# Finding the square that refutes an approximate density matrix: one N–F σ bond and two lone pairs of nitryl fluoride with the three bonds at N in one plane

Nitryl fluoride (FNO₂, SMILES F[N+](=O)[O-], with its heavy atoms numbered from the left), with the three bonds at N in one plane. Bond lengths in Å: F–N 1.54. We keep 6 electrons in 4 delocalized RHF/cc-pVDZ orbitals, named by their main parts, and freeze the other 26. Filled in the mean field: 1 = sp(F→N) + sp(N→F) − p(O3) − p(O4), 2 = sp(F→N) + p(O3) + p(O4), 3 = p(O3) − p(O4). Empty: 4 = sp(F→N) − sp(N→F) − p(O3) − p(O4).

H = Σ h_pq E_pq + ½ Σ (pq|rs) (E_pq E_rs − δ_qr E_ps), where E_pq = a†_p↑ a_q↑ + a†_p↓ a_q↓. It is defined by these rounded integrals, in units of 10 millihartree, with h_pq = h_qp and (pq|rs) = (qp|rs) = (rs|pq). Any others are zero.
h11 = −307, h22 = −255, h33 = −251, h44 = −236, h12 = −4, h14 = 20, h24 = −1
(11|11) = 59, (11|22) = 46, (11|33) = 37, (11|44) = 58, (22|22) = 46, (22|33) = 43, (22|44) = 46, (33|33) = 53, (33|44) = 39, (44|44) = 61
(12|12) = 13, (13|13) = 6, (14|14) = 15, (23|23) = 17, (24|24) = 11, (34|34) = 5
(11|12) = 9, (11|14) = −6, (11|24) = 6, (22|12) = 3, (22|14) = 3, (22|24) = 2, (33|12) = −9, (33|14) = −2, (33|24) = −9, (44|12) = 8, (44|14) = −7, (44|24) = 6
(12|14) = 5, (12|24) = 10, (13|23) = −10, (13|34) = 5, (14|24) = 5, (23|34) = −9

Proved bounds are rounded outwards. Means, estimates and other approximate numbers below are rounded one at a time, so a list of them can miss its exact total in the last digit, and one that shows as zero may just be small.

Several common approximations to the lowest energy E of 6 electrons aren't the energy of any state, so they can fall below E. When one does, its one- and two-electron density matrices must give a negative mean to some operator that is really nonnegative. The aim is to find a simple one, a square |A|² = A†A, since the same squares are what a rigorous lower bound would need.

## A trial state

H is small enough to diagonalize numerically, so we use the ground state and its energy to choose a short trial state, allowing up to six configurations and 20 determinants in all. For an upper bound, mix these configurations, where |↑↓22⟩ means a†_1↑ a†_2↓ a†_3↑ a†_3↓ a†_4↑ a†_4↓ acting on the vacuum, and so on:
φ1 = |2220⟩
φ2 = |0222⟩
φ3 = |2022⟩
φ4 = |↑↓22⟩ − |↓↑22⟩
φ5 = |↑22↓⟩ − |↓22↑⟩
φ6 = |2202⟩
The determinant |2220⟩ has the energy −2·307 − 2·255 − 2·251 + 59 + 46 + 53 + 4·46 + 4·37 + 4·43 − 2·13 − 2·6 − 2·17 = −1036. By the Slater–Condon rules, the lower triangle of ⟨φi|H + 1036|φj⟩ is
φ1: 0
φ2: 15, 158
φ3: 11, 13, 105
φ4: −10, 4, 16, 276
φ5: 2, 0, −20, 12, 184
φ6: 5, 6, 17, 20, −10, 128
Take ψ = 200 φ1 − 17 φ2 − 20 φ3 + 9 φ4 − 5 φ5 − 6 φ6. Then ⟨ψ|H + 1036|ψ⟩ = −123454 and ⟨ψ|ψ⟩ = 40937, so E ≤ −1036 − 123454/40937 ≤ −1039.01.

## Three approximations

For each excited configuration φk, let v be its matrix element with φ1, d its diagonal element in the matrix above, and s = ⟨φk|φk⟩. Second-order (Epstein–Nesbet) perturbation theory gives it the amplitude −v/d and lowers the energy by v²/d. Treating the excitations as independent solves each 2 × 2 problem with φ1 exactly, which lowers the energy by √((d/2s)² + v²/s) − d/2s. The coupled electron pair approximation CEPA(0) keeps the couplings between the excitations, and solves Σ_l K_kl t_l = −v_k, with K the excited configurations' block of the matrix above. Each excitation then lowers the energy by −v t. We confine all three methods to these configurations, which we picked from the single and double excitations of φ1 in the ground state.

| configuration | v | d | s | second order | independent | CEPA(0) t | −v t |
| --- | --- | --- | --- | --- | --- | --- | --- |
| φ2 | 15 | 158 | 1 | 1.424 | 1.411 | −0.0866 | 1.299 |
| φ3 | 11 | 105 | 1 | 1.152 | 1.140 | −0.1012 | 1.113 |
| φ4 | −10 | 276 | 2 | 0.362 | 0.361 | 0.0468 | 0.468 |
| φ5 | 2 | 184 | 2 | 0.022 | 0.022 | −0.0266 | 0.053 |
| φ6 | 5 | 128 | 1 | 0.195 | 0.195 | −0.031 | 0.155 |

The energies are about −1039.16 from second-order perturbation theory, −1039.13 from independent excitations and −1039.09 from CEPA(0). Diagonalizing gives E ≈ −1039.02 (computed, not proved), so all three are too low. Consider CEPA(0).

## Its density matrices

The linear equations make ⟨u|H − E₁|u⟩ stationary, for u = φ1 + Σ t φ and E₁ the energy of φ1, and its value is then Σ v t. So the method's energy is Σ w ⟨u|H|u⟩ for these unnormalized vectors u and weights w, with the amplitudes rounded:
u1 = φ1 − 0.087 φ2 − 0.101 φ3 + 0.047 φ4 − 0.027 φ5 − 0.031 φ6, with w = 1
u2 = φ1, with w = −0.024607
The last weight makes Σ w ⟨u|u⟩ = 1. With these rounded amplitudes, taking the means of all one- and two-electron operators by the same rule gives the energy −1039.09 and the occupations (1.979, 1.975, 1.998, 0.048), after rounding. Only φ1 has a negative weight. So a square can be negative only if it is smaller on u1 than on φ1, for their lengths.

## The search

Let P_pp = a_p↓ a_p↑ and P_pq = a_q↓ a_p↑ + a_p↓ a_q↑ remove singlet pairs, let R_pq = (√2 a_q↑ a_p↑, a_q↓ a_p↑ + a_q↑ a_p↓, √2 a_q↓ a_p↓) remove a triplet pair, and let S_pq = ½ a_p† σ a_q, with σ the Pauli matrices. Write P12 for P_pq with p = 1 and q = 2, and so on, and sum a vector's square over its components. Squares of the P and R make up the D condition, those of their adjoints the Q condition, and those of the E and S the G condition. In each of the six types P, R, P†, R†, E and S, start from an operator A that annihilates φ1, and an operator B that takes φ1, or another configuration, to the same place as A takes an excited configuration. The mean of |A + cB|² is least at c = −⟨A†B⟩/⟨B†B⟩, where it is ⟨A†A⟩ − ⟨A†B⟩²/⟨B†B⟩. To find such pairs, compute these means for every A that annihilates φ1 and every B of its type that doesn't, apart from the E_pp and S_pp.

Of the 28 pairs with |⟨A†B⟩| > 0.02 and ⟨B†B⟩ > 0.1, the table has the eight with the largest ⟨A†B⟩²/⟨B†B⟩, taking at most two of each type.

| A | B | ⟨A†A⟩ | ⟨A†B⟩ | ⟨B†B⟩ | least mean |
| --- | --- | --- | --- | --- | --- |
| P44 | P11 | 0.02315 | −0.08700 | 0.98655 | 0.0155 |
| P44 | P22 | 0.02315 | −0.10100 | 0.98538 | 0.0128 |
| P12† | P44† | 0.00884 | −0.09400 | 0.97539 | −0.0002 |
| P22† | P44† | 0.0102 | −0.1010 | 0.9754 | −0.0003 |
| E14 | E41 | 0.0225 | −0.1740 | 1.9537 | 0.0070 |
| E24 | E42 | 0.0248 | −0.2020 | 1.9522 | 0.0039 |
| S14 | S41 | 0.01467 | 0.13050 | 1.46309 | 0.0030 |
| S24 | S42 | 0.0186 | 0.1515 | 1.4642 | 0.0029 |

An operator can take part in several excitations, and then it needs a partner for each. So in each type, take up to ten operators from the leading pairs, and try every set of two to four of them that has an A and a B and is connected by means above 0.02 in size. The best set is the one whose matrix of means ⟨X†Y⟩ has the lowest eigenvalue, after a penalty for each extra operator. Of the 88 sets tried, here is the best in each type, unless it has only two operators, with the lower triangle of its matrix of means.

For removing a singlet pair:
P44: 0.0231
P11: −0.0870, 0.9866
P22: −0.1010, 0.0088, 0.9854
P12: −0.0940, −0.0095, −0.0082, 1.9630
Before rounding, its lowest eigenvalue is about 0.0006.

For adding a singlet pair:
P11†: 0.0076
P22†: 0.0088, 0.0102
P12†: 0.0082, 0.0095, 0.0088
P44†: −0.0870, −0.1010, −0.0940, 0.9754
Before rounding, its lowest eigenvalue is about −0.0007.

For moving an electron:
E24: 0.0248
E41: −0.0940, 1.9537
E42: −0.2020, 0.0000, 1.9522
Before rounding, its lowest eigenvalue is about −0.0006.

For moving an electron with a spin matrix:
S14: 0.0147
S24: 0.0133, 0.0186
S41: 0.1305, 0.0705, 1.4631
S42: 0.0705, 0.1515, 0.0000, 1.4642
Before rounding, its lowest eigenvalue is about −0.0007.

## A negative square

Among the best sets of each type, the most negative eigenvalue is about −0.0007, and comes from moving an electron with a spin matrix. Rounding its eigenvector gives the square
|0.87 S14 + S24 − 0.13 S41 − 0.15 S42|²
Its matrix elements ⟨u|·|u⟩ in u1 and u2 are about 0.00020 and 0.05910. With their weights these add up to about −0.00125, and exact arithmetic confirms that the sum is negative. In ψ, which is a real state, the same square has the mean 0.00037.

## Result

So it is proved that no state, pure or mixed, has these density matrices: they break the G condition. The lowest eigenvalues of the whole D, Q and G matrices, in these operators, are about −0.0003, −0.0007 and −0.0010. Imposing all three conditions and minimizing gives a lower bound of about −1039.02 (computed, not proved), which rules out the approximate energy too, by 0.07.

# The same method for 7 electrons in 6 orbitals of H₃C···Cl···OOH with Cl 2.19 Å from C and 2.09 Å from O6

The reacting complex H₃C···Cl···OOH, with Cl 2.19 Å from C and 2.09 Å from O6, in a straight line. Its heavy atoms lie in the xy plane. Bond lengths in Å: C–H5 1.08. We keep 7 electrons in 6 localized ROHF/6-31G orbitals of the doublet, and freeze the other 36. Filled in the mean field: 1 = σ(C–H5), 2 = σ(Cl–C), 3 = p(Cl). Half filled: 4 = pz(O6). Empty: 5 = σ*(Cl–C), 6 = σ*(C–H5). Only the repulsion integrals that round to at least 10 millihartree in size are kept, and the mean field of the others is included in h.

H = Σ h_pq E_pq + ½ Σ (pq|rs) (E_pq E_rs − δ_qr E_ps), where E_pq = a†_p↑ a_q↑ + a†_p↓ a_q↓. It is defined by these rounded integrals, in units of 5 millihartree, with h_pq = h_qp and (pq|rs) = (qp|rs) = (rs|pq). Any others are zero.
h11 = −513, h22 = −517, h33 = −472, h44 = −343, h55 = −449, h66 = −331, h12 = −19, h13 = 2, h15 = 15, h16 = −31, h25 = −10, h26 = −7, h56 = 14
(11|11) = 139, (11|22) = 66, (11|33) = 41, (11|44) = 23, (11|55) = 78, (11|66) = 127, (22|22) = 95, (22|33) = 78, (22|44) = 38, (22|55) = 90, (22|66) = 65, (33|33) = 105, (33|44) = 47, (33|55) = 71, (33|66) = 40, (44|44) = 155, (44|55) = 40, (44|66) = 23, (55|55) = 96, (55|66) = 77, (66|66) = 127
(12|12) = 3, (15|15) = 5, (16|16) = 31, (23|23) = 4, (25|25) = 28, (26|26) = 2, (35|35) = 3, (56|56) = 4
(11|25) = −24, (11|26) = 5, (22|12) = 4, (22|15) = −5, (22|16) = 12, (22|25) = 2, (22|56) = −2, (33|12) = 2, (33|15) = −3, (33|16) = 4, (33|25) = 22, (33|56) = −2, (44|25) = 10, (55|12) = 3, (55|15) = −3, (55|16) = 18, (55|25) = −9, (66|16) = −4, (66|25) = −24, (66|26) = 4
(12|15) = −4, (12|16) = 3, (12|26) = 2, (12|56) = −3, (15|26) = −2, (15|56) = 4, (16|25) = −8, (16|26) = −2, (23|35) = 3, (26|56) = −3

Several common approximations to the lowest energy E of 7 electrons aren't the energy of any state, so they can fall below E.

## A trial state

H is small enough to diagonalize numerically, so we use the ground state and its energy to choose a short trial state, allowing up to six configurations and 20 determinants in all. For an upper bound, mix these configurations, where |↑↓2↑02⟩ means a†_1↑ a†_2↓ a†_3↑ a†_3↓ a†_4↑ a†_6↑ a†_6↓ acting on the vacuum, and so on:
φ1 = |222↑00⟩
φ2 = |202↑20⟩
φ3 = |022↑02⟩
φ4 = |↑↑2↑↓↓⟩ − 2|↑↓2↑↑↓⟩ + |↑↓2↑↓↑⟩ + |↓↑2↑↑↓⟩ − 2|↓↑2↑↓↑⟩ + |↓↓2↑↑↑⟩
φ5 = |022↑20⟩
φ6 = |↑↓2↑02⟩ − |↓↑2↑02⟩
The determinant |222↑00⟩ has the energy −2·513 − 2·517 − 2·472 − 343 + 139 + 95 + 105 + 4·66 + 4·41 + 2·23 + 4·78 + 2·38 + 2·47 − 2·3 − 2·4 = −2066. By the Slater–Condon rules, the lower triangle of ⟨φi|H + 2066|φj⟩ is
φ1: 0
φ2: 28, 159
φ3: 31, 0, 346
φ4: −48, −30, −30, 3288
φ5: 5, 3, 4, 18, 279
φ6: 4, 0, −18, −48, 0, 668
Take ψ = 200 φ1 − 33 φ2 − 17 φ3 + 2 φ4 − 3 φ5 − φ6. Then ⟨ψ|H + 2066|ψ⟩ = −330558 and ⟨ψ|ψ⟩ = 41437, so E ≤ −2066 − 330558/41437 ≤ −2073.97.

## Three approximations

| configuration | v | d | s | second order | independent | CEPA(0) t | −v t |
| --- | --- | --- | --- | --- | --- | --- | --- |
| φ2 | 28 | 159 | 1 | 4.9308 | 4.7867 | −0.1735085 | 4.8582 |
| φ3 | 31 | 346 | 1 | 2.7775 | 2.7555 | −0.0887496 | 2.7512 |
| φ4 | −48 | 3288 | 12 | 0.7007 | 0.6989 | 0.012181 | 0.5847 |
| φ5 | 5 | 279 | 1 | 0.0896 | 0.0896 | −0.015569 | 0.0778 |
| φ6 | 4 | 668 | 2 | 0.0240 | 0.0240 | −0.0075 | 0.0300 |

The energies are about −2074.52 from second-order perturbation theory, −2074.35 from independent excitations and −2074.30 from CEPA(0). Diagonalizing gives E ≈ −2074.26 (computed, not proved), so all three are too low. Consider independent excitations.

## Its density matrices

For u = φ1 + t φk, and E₁ the energy of φ1, ⟨u|H − E₁|u⟩ is 2tv + t²d. Dividing by ⟨u|u⟩ and minimizing solves the 2 × 2 problem. So the method's energy is Σ w ⟨u|H|u⟩ for these unnormalized vectors u and weights w, with the amplitudes rounded:
u1 = φ1 − 0.171 φ2, with w = 1/1.029241
u2 = φ1 − 0.089 φ3, with w = 1/1.007921
u3 = φ1 + 0.015 φ4, with w = 1/1.0027
u4 = φ1 − 0.018 φ5, with w = 1/1.000324
u5 = φ1 − 0.006 φ6, with w = 1/1.000072
u6 = φ1, with w = −4
With these rounded amplitudes, taking the means of all one- and two-electron operators by the same rule gives the energy −2074.35 and the occupations (1.981, 1.940, 2.000, 1.000, 0.060, 0.019), after rounding. Only φ1 has a negative weight. So a square can be negative only if it is smaller on the other vectors, taken together, than on φ1, for their lengths.

## The search

Of the 20 pairs with |⟨A†B⟩| > 0.02 and ⟨B†B⟩ > 0.1, the table has the eight with the largest ⟨A†B⟩²/⟨B†B⟩, taking at most two of each type.

| A | B | ⟨A†A⟩ | ⟨A†B⟩ | ⟨B†B⟩ | least mean |
| --- | --- | --- | --- | --- | --- |
| P55 | P22 | 0.0287 | −0.1661 | 0.9688 | 0.0002 |
| P66 | P11 | 0.0079 | −0.0883 | 0.9891 | 0.0000 |
| P11† | P66† | 0.0082 | −0.0883 | 0.9894 | 0.0003 |
| P22† | P55† | 0.0284 | −0.1661 | 0.9686 | −0.0001 |
| E16 | E61 | 0.0198 | −0.1766 | 1.9821 | 0.0041 |
| E25 | E52 | 0.0609 | −0.3323 | 1.9411 | 0.0040 |
| S16 | S61 | 0.0122 | 0.1325 | 1.4839 | 0.0004 |
| S25 | S52 | 0.04295 | 0.24921 | 1.45314 | 0.0002 |

Of the 33 sets tried, here is the best in each type, unless it has only two operators, with the lower triangle of its matrix of means.

For moving an electron:
E16: 0.0198
E25: 0.0000, 0.0609
E52: 0.0898, −0.3323, 1.9411
E61: −0.1766, 0.0898, 0.0000, 1.9821
Before rounding, its lowest eigenvalue is about −0.0227.

For moving an electron with a spin matrix:
S16: 0.0122
S25: 0.0000, 0.0430
S52: −0.0224, 0.2492, 1.4531
S61: 0.1325, −0.0224, 0.0000, 1.4839
Before rounding, its lowest eigenvalue is about −0.0058.

## A negative square

Among the best sets of each type, the most negative eigenvalue is about −0.0227, and comes from moving an electron. Rounding its eigenvector gives the square
|E16 − 0.99 E25 − 0.21 E52 + 0.13 E61|²
Its matrix elements ⟨u|·|u⟩ in u1, u2, u3, u4, u5 and u6 are about 0.03810, 0.09226, 0.06930, 0.12200, 0.12208 and 0.12200. With their weights these add up to about −0.04630, and exact arithmetic confirms that the sum is negative. In ψ, which is a real state, the same square has the mean 0.00344.

## Result

So it is proved that no state, pure or mixed, has these density matrices: they break the G condition. The lowest eigenvalues of the whole D, Q and G matrices, in these operators, are about −0.0017, −0.0033 and −0.0228. Imposing all three conditions and minimizing gives a lower bound of about −2074.55 (computed, not proved), which is 0.20 below the approximate energy. So these squares rule out the method's density matrices, but this bound doesn't rule out its energy.